Torsional levels of 2,3-butadienal

Let φ be the O–C–C–C dihedral angle of 2,3-butadienal (SMILES C=C=CC=O). In cm⁻¹, on 2π-periodic functions,

H = −(d/dφ)F(d/dφ) + V, F = 2.65 + 0.86 cos φ + 0.45 cos 2φ + 0.11 cos 3φ,
V = 1756 + 387 cos φ − 1285 cos 2φ + 122 cos 3φ + 38 cos 4φ.

V was fitted to MP2/def2-TZVP energies along a relaxed scan (rms error 4 cm⁻¹), and F to the inverse reduced moment of inertia; the rounded numbers define H. Let E₀ < E₁ < … be the levels whose states are even in φ. Bound the ground level E₀ and the spacings above it, and find what they prove about the shape of 2,3-butadienal. All claims are about this model, not about experiment.

Bounds, including derived ones, the tabulated min U and any figure marked "at least", are rounded outwards (lower ones down, upper ones up). Percentages come from the printed numbers.

Between 0° and 180°, V peaks at 90° (3079.0). The well at 0° has V = 1018.000 and V″ = 3047.00, so its harmonic quantum is √(2·4.07000·3047.00) = 157.488 and its harmonic ground level 1096.744. The well at 180° has V = 0.000 and V″ = 6017.00, so its harmonic quantum is √(2·2.13000·6017.00) = 160.101 and its harmonic ground level 80.051.

For any S(φ), Barta's inequality with exp S gives E₀ ≥ min U, where U = V − (FS′)′ − FS′². A cosine series S makes U a polynomial in cos φ, whose minimum is checked by Sturm's theorem.

S = −33.48 cos φ gives U ≈ 396.90 + 95.64 cos φ − 77.11 cos 2φ + 278.75 cos 3φ + 156.74 cos 4φ + 30.83 cos 5φ, with the minima 72.49 at 50° and 71.31 at 180°.

S = −34.91 cos φ + 0.61 cos 2φ gives a U with the minima 80.1108 at 53° and 79.4980 at 173°.

S = −35.5495 cos φ + 0.85302 cos 2φ + 0.177298 cos 3φ gives a U with the minima 79.59130 at 59°, 79.58938 at 169° and 79.58936 at 180°.

cosines in S | best min U found | distance to the upper bound 79.591787, relative to the zero-point energy 79.6 | time
1 | 71.3 | 10% | 90 ms
2 | 79.498 | 0.12% | 100 ms
3 | 79.5893 | 0.0031% | 200 ms
4 | 79.591777 | 1.3×10⁻⁵% | 300 ms

Excited levels need another argument. Keep cos mφ for m ≤ M. Within the omitted waves H ≥ 2.1m², and only the first 4 of them couple back, so a finite matrix bounds every level from below. That floor passes E₄ only from m ≈ √(1095/2.1) = 22.8. The upper ends are Ritz values, and the results after this table use M = 42. Rows that would repeat the one above are left out.

M | E₀ | E₄ | time
6 | [−301, 150] | [238, 2263] | 8 ms
12 | [−62, 83] | [537, 1409] | 10 ms
18 | [79.46, 79.63] | [794, 1149] | 10 ms
24 | [79.59171, 79.59184] | [1045, 1096] | 20 ms
30 | [79.591786, 79.591787] | [1095.333586, 1095.333587] | 30 ms

In this table Barta's bound with 4 cosines is passed at M = 30. The lowest harmonic level, 80.051, is too high by at least 0.45.

With E₁ in [394.0611, 394.0612], the spacing E₁ − E₀ is 314.46 to 314.47. The same truncation works in the other sector, where the bounds are subtracted before rounding. Among sin mφ, the lowest level is 158.20 to 158.21 above E₀. E₀ is about 2999.4 below the lowest peak, at 90°.

Which levels belong to the well at 0°? A Ritz vector's residual, over the certified distance to the neighbouring levels, bounds the error in any probability (Davis–Kahan), here by 3×10⁻⁵. The weights from 0° to 90°, with its symmetric images, are:

level | energy | weight
E₀ | [79.591786, 79.591787] | ≤ 0.001
E₁ | [394.0611, 394.0612] | ≤ 0.001
E₂ | [700.4861, 700.4862] | ≤ 0.001
E₃ | [998.2713, 998.2714] | ≤ 0.001
E₄ | [1095.333586, 1095.333587] | ≥ 0.999

So E₄ is the first of these levels to lie mostly in that range, and it is below the well's rim, 3079.0. That conformer of 2,3-butadienal is 1015.7 to 1015.8 cm⁻¹ above the ground level. Against the well at 180°, the minima alone would say 1018.00, and the harmonic levels 1016.69.

Gaps and ratios use the printed bounds unless stated. Intermediate decimals and uncertified values are each rounded from full precision.